Certifying the spin gap of 2,3-naphthoquinodimethane in the Pariser–Parr–Pople model

The molecule is C₁₂H₁₀, with the SMILES C=C1C=C2C=CC=CC2=CC1=C. Its 12 carbons, numbered in that order, have one π orbital each, and the 13 bonds are 1–2–…–12, 2–11 and 4–9. The Hamiltonian is H = −t Σ hᵢⱼ + U Σ nᵢ↑nᵢ↓ + Σ Vᵢⱼ(nᵢ − 1)(nⱼ − 1), where hᵢⱼ = Σσ (c†ᵢσ cⱼσ + h.c.) hops along a bond. Here t = 2.4 eV and U = 8 eV. The geometry is idealized as flat, with bonds of 1.4 Å, regular rings and radial bonds from the rings. The last sum has each pair of atoms once. At r Å apart, Vᵢⱼ is the screened form U/(2√(1 + 0.6117r²)) rounded to 0.01 eV, which at the shortest distances gives 2.70 eV at 1.40 Å, 1.87 eV at 2.42 Å and 1.66 eV at 2.80 Å.

For 12 π electrons in this finite lattice model, E(S) is the lowest energy with total spin S. Which spin lies lowest, and by how much?

Bounds are rounded outwards (lower ones down, upper ones up). Gaps and ratios come from the rounded numbers.

The Hückel levels are ±5.6881, ±4.4244, ±3.2881, ±2.8065, ±2.0244 and ±0.4065 eV, so 12 free electrons close a shell below a gap of 0.8130 eV. Atom by atom, the frontier orbitals are (0.49, 0.08, −0.39, −0.15, 0.22, 0.19, −0.19, −0.22, 0.15, 0.39, −0.08, −0.49) at −0.4065 eV and (0.49, −0.08, −0.39, 0.15, 0.22, −0.19, −0.19, 0.22, 0.15, −0.39, −0.08, 0.49) at 0.4065 eV. Atoms 1, 3, 5, 7, 9 and 11 form one sublattice, against six in the other, so Ovchinnikov's rule suggests S = 0. The table has the first four of the seven possible spins.

S | multiplets | free electrons | E(S) ≤ (Lanczos vector)
0 | 226,512 | −37.28 | −23.902
1 | 382,239 | −36.46 | −23.452
2 | 196,625 | −32.41 | −20.806
3 | 44,044 | −26.80 | −16.994

The trial states suggest Δ = E(1) − E(0) ≈ 0.450 eV, but a positive lower bound on Δ needs a lower bound on E(1) above −23.902 eV. We minimize ⟨H⟩ over moments for which ⟨A†B⟩ is a positive semidefinite matrix, and verify the dual solution in interval arithmetic. The sector enters as ⟨A†Z⟩ = 0 for Z = Σnᵢ − 12 and the total Sᶻ − S and S⁺, which annihilate a multiplet's top state. Moments are averaged over particle–hole conjugation and the symmetry (1↔12, 2↔11, 3↔10, 4↔9, 5↔8, 6↔7). Rung 0 draws A and B from 1, cᵢσ, nᵢ, nᵢ↑nᵢ↓, cᵢ↑cᵢ↓ and the spins Sᵢ, and each later rung adds a family, all together with adjoints, spin-rotated images and i ↔ j.

rung | added | moments | seconds | E(0) ≥ | E(1) ≥ | Δ ≥ | Δ ≤
0 | – | 171 and 294 | 0.3 | −37.276 | −36.463 | −12.561 | 13.824
1 | nᵢ↓cᵢ↑ on the 12 atoms | 222 and 396 | 0.3 | −26.919 | −26.143 | −2.241 | 3.467
2 | c†ᵢσ cⱼσ′ and cᵢσ cⱼσ′ on the 13 bonds | 518 and 1063 | 2.3 | −25.907 | −25.062 | −1.160 | 2.455
3 | Sᶻᵢcⱼ↑ + S⁻ᵢcⱼ↓ on the 13 bonds | 713 and 1448 | 3.8 | −24.919 | −24.387 | −0.485 | 1.467
4 | nᵢcⱼ↑ on the 13 bonds | 1028 and 2082 | 13 | −24.757 | −24.211 | −0.309 | 1.305
5 | c†ⱼ↓cᵢ↑cᵢ↓ on the 13 bonds | 1463 and 2956 | 26 | −24.658 | −24.116 | −0.214 | 1.206

No rung proves Δ > 0: the last leaves 0.664 eV between the bounds on E(1), which is 1.5 times the expected gap. The differences of each rung's two lower bounds, 0.776, 0.845, 0.532, 0.546 and 0.542 eV from rung 1 on, are only estimates. At rung 4, a rotation-invariant mixture with only ⟨S²⟩ ≥ 2 has 1028 moments and gives E(1) ≥ −24.758 eV, a loss of 0.547 eV. Keeping Sᶻ = 1 but dropping the condition on S⁺ gives −24.213 eV, a loss of 0.002 eV.

Some uncertified moments at rung 5, beside the symmetry-averaged trial states', are:

moment | S = 0, optimum | S = 0, trial | S = 1, optimum | S = 1, trial
⟨Sᶻ₁⟩ | 0.000 | 0.000 | 0.287 | 0.319
⟨Sᶻ₂⟩ | 0.000 | 0.000 | −0.022 | −0.042
⟨Sᶻ₃⟩ | 0.000 | 0.000 | 0.150 | 0.167
⟨Sᶻ₄⟩ | 0.000 | 0.000 | 0.011 | 0.006
⟨Sᶻ₅⟩ | 0.000 | 0.000 | 0.046 | 0.031
⟨Sᶻ₆⟩ | 0.000 | 0.000 | 0.029 | 0.019
⟨h₁₂⟩ | 1.242 | 1.278 | 1.092 | 1.087
⟨h₂₃⟩ | 1.035 | 0.996 | 1.123 | 1.171
⟨h₂,₁₁⟩ | 0.808 | 0.775 | 0.830 | 0.767
⟨h₃₄⟩ | 1.125 | 1.147 | 0.989 | 0.928
⟨h₄₅⟩ | 1.029 | 0.971 | 1.092 | 1.093
⟨h₄₉⟩ | 0.907 | 0.929 | 0.968 | 1.022
⟨h₅₆⟩ | 1.316 | 1.377 | 1.240 | 1.282
⟨h₆₇⟩ | 1.109 | 1.062 | 1.176 | 1.172
electrons per orbital at −2.0244 | 1.861 | 1.855 | 1.799 | 1.847
electrons per orbital at −0.4065 | 1.421 | 1.531 | 1.065 | 1.033
electrons per orbital at 0.4065 | 0.579 | 0.469 | 0.935 | 0.967
electrons per orbital at 2.0244 | 0.139 | 0.145 | 0.201 | 0.153

For the plain Hubbard model on the same graph, in units of t, the first rungs give these lower bounds on Δ.

model | E(0) ≤ | E(1) ≤ | difference | rung 1 | rung 2 | rung 3 | rung 4
Hubbard, U = 1t | −12.784 | −12.561 | 0.223 | 0.072 | 0.072 | 0.147 | 0.159
Hubbard, U = 2t | −10.518 | −10.337 | 0.181 | −0.295 | −0.286 | −0.034 | −0.011
Hubbard, U = 4t | −7.250 | −7.085 | 0.165 | −0.879 | −0.833 | −0.289 | −0.258